Entropy of a four-state model with exclusions on the square lattice

Each site of the infinite square lattice is in one of the states a, b, c, d. Nearest neighbours must form one of the pairs ab, ac, ad, bc, in either order. All allowed configurations have weight 1. Bound κ = lim Z^(1/N), where Z sums these weights on a rectangle of N sites with free boundaries. The entropy per site is ln κ.

Bounds are rounded outwards (lower ones down, upper ones up), and the gaps between them come from the printed numbers.

Let λₙ and μₙ be the growth factors of Z per row on an open strip and on a cylinder, with rows of n sites. Building Z column by column instead uses a matrix S that is symmetric, because the weights are mirror symmetric. Rayleigh's principle for S, with half of a strip as trial vector, gives κ^(n−m) ≥ λₙ/λₘ for odd m < n, and tr Sⁿ gives κⁿ ≤ μₙ for even n (Calkin–Wilf).

Each growth factor is the top eigenvalue of a transfer matrix T. Rows equivalent under spatial symmetry or exchanging b with c form one class. Entry (i, j) sums the weights of all rows of class j that can follow one of class i. Rows that are forbidden, or that nothing can follow, are left out.

Strip of 1, on a, b, d: T = [0 2 1; 1 1 0; 1 0 0] has the characteristic factor x³ − x² − 3x + 1, so λ₁ ≈ 2.1701.
Strip of 2, on ab, ad, bc: T = [2 1 1; 2 1 0; 2 0 1] has the characteristic factor x² − 3x − 2, so λ₂ = (3 + √17)/2 ≈ 3.5616. Closing it changes nothing, so μ₂ = λ₂.
Strip of 3, on aba, abc, ada, bab, bac, bad, bcb, dad: T = [0 0 0 2 2 4 1 1; 0 1 0 1 1 1 1 0; 0 0 0 2 2 4 0 1; 2 2 1 0 0 0 1 0; 2 2 1 0 0 0 0 0; 2 1 1 0 0 0 0 0; 1 2 0 1 0 0 1 0; 2 0 1 0 0 0 0 0] maps (46, 23, 42, 34, 30, 26, 25, 22) to (279, 138, 254, 205, 180, 157, 151, 134), so 138/23 ≤ λ₃ ≤ 134/22. Numerically, λ₃ ≈ 6.0377.
Cylinder of 3, on abc alone: μ₃ = 2.
Strip of 4, on abab, abac, abad, abca, abcb, adab, adad, babc, bacb, bcad, bcbc: T = [2 2 2 0 1 2 1 1 1 1 1; 2 2 2 0 1 2 1 1 1 1 0; 2 2 2 0 1 2 1 0 0 0 0; 0 0 0 0 0 0 0 2 2 2 1; 1 1 1 0 1 0 0 2 1 1 1; 2 2 2 0 0 2 1 1 1 1 0; 2 2 2 0 0 2 1 0 0 0 0; 1 1 0 1 2 1 0 1 0 0 1; 1 1 0 1 1 1 0 0 1 0 0; 1 1 0 1 1 1 0 0 0 0 0; 2 0 0 1 2 0 0 2 0 0 1] maps (56, 54, 47, 16, 30, 51, 44, 28, 22, 20, 26) to (586, 560, 490, 166, 311, 530, 460, 291, 229, 207, 270), so 207/20 ≤ λ₄ ≤ 586/56. Numerically, λ₄ ≈ 10.410.
Cylinder of 4, on abab, abac, abad, abcb, adad, bcbc: T = [2 2 4 2 1 1; 2 2 4 2 1 0; 2 2 4 1 1 0; 1 1 1 3 0 1; 2 2 4 0 1 0; 2 0 0 4 0 1], so μ₄ ≈ 9.8028.

Each eigenvalue lies between a Rayleigh quotient and the largest ratio (Tv)ᵢ/vᵢ of a positive vector (Collatz–Wielandt), and what follows uses those enclosures unrounded, or the exact values. The table takes the best m, and gives the least gap so far in ln κ over the entropy, Δ ≈ 0.564 per site. The time at n = 5 includes finding μ₅.
n | m | κ ≥ | κ ≤ | gap/Δ | time
2 | 1 | 1.6412 | 1.8873 | 25% | <0.01 s
3 | 1 | 1.6680 | – | 22% | <0.01 s
4 | 3 | 1.7241 | 1.7695 | 4.6% | <0.01 s
5 | 3 | 1.7326 | – | 3.7% | 0.02 s
6 | 5 | 1.7502 | 1.7604 | 1.0% | 0.04 s
7 | 5 | 1.7525 | – | 0.80% | 0.04 s
8 | 7 | 1.7570 | 1.7594 | 0.24% | 1 s
9 | 7 | 1.7576 | – | 0.18% | 2 s

Parity matters here: μ₃^(1/3) = 1.260 is below κ.

Altogether 1.7576 ≤ κ ≤ 1.7594, so 0.56394 ≤ ln κ ≤ 0.56498. With activities exp(∓0.1) for state a, μ₈ gives κ ≤ 1.6774 and κ ≤ 1.8461. By convexity, with κ ≥ 1.7576, its share ρ of the sites obeys 0.467 ≤ ρ ≤ 0.492.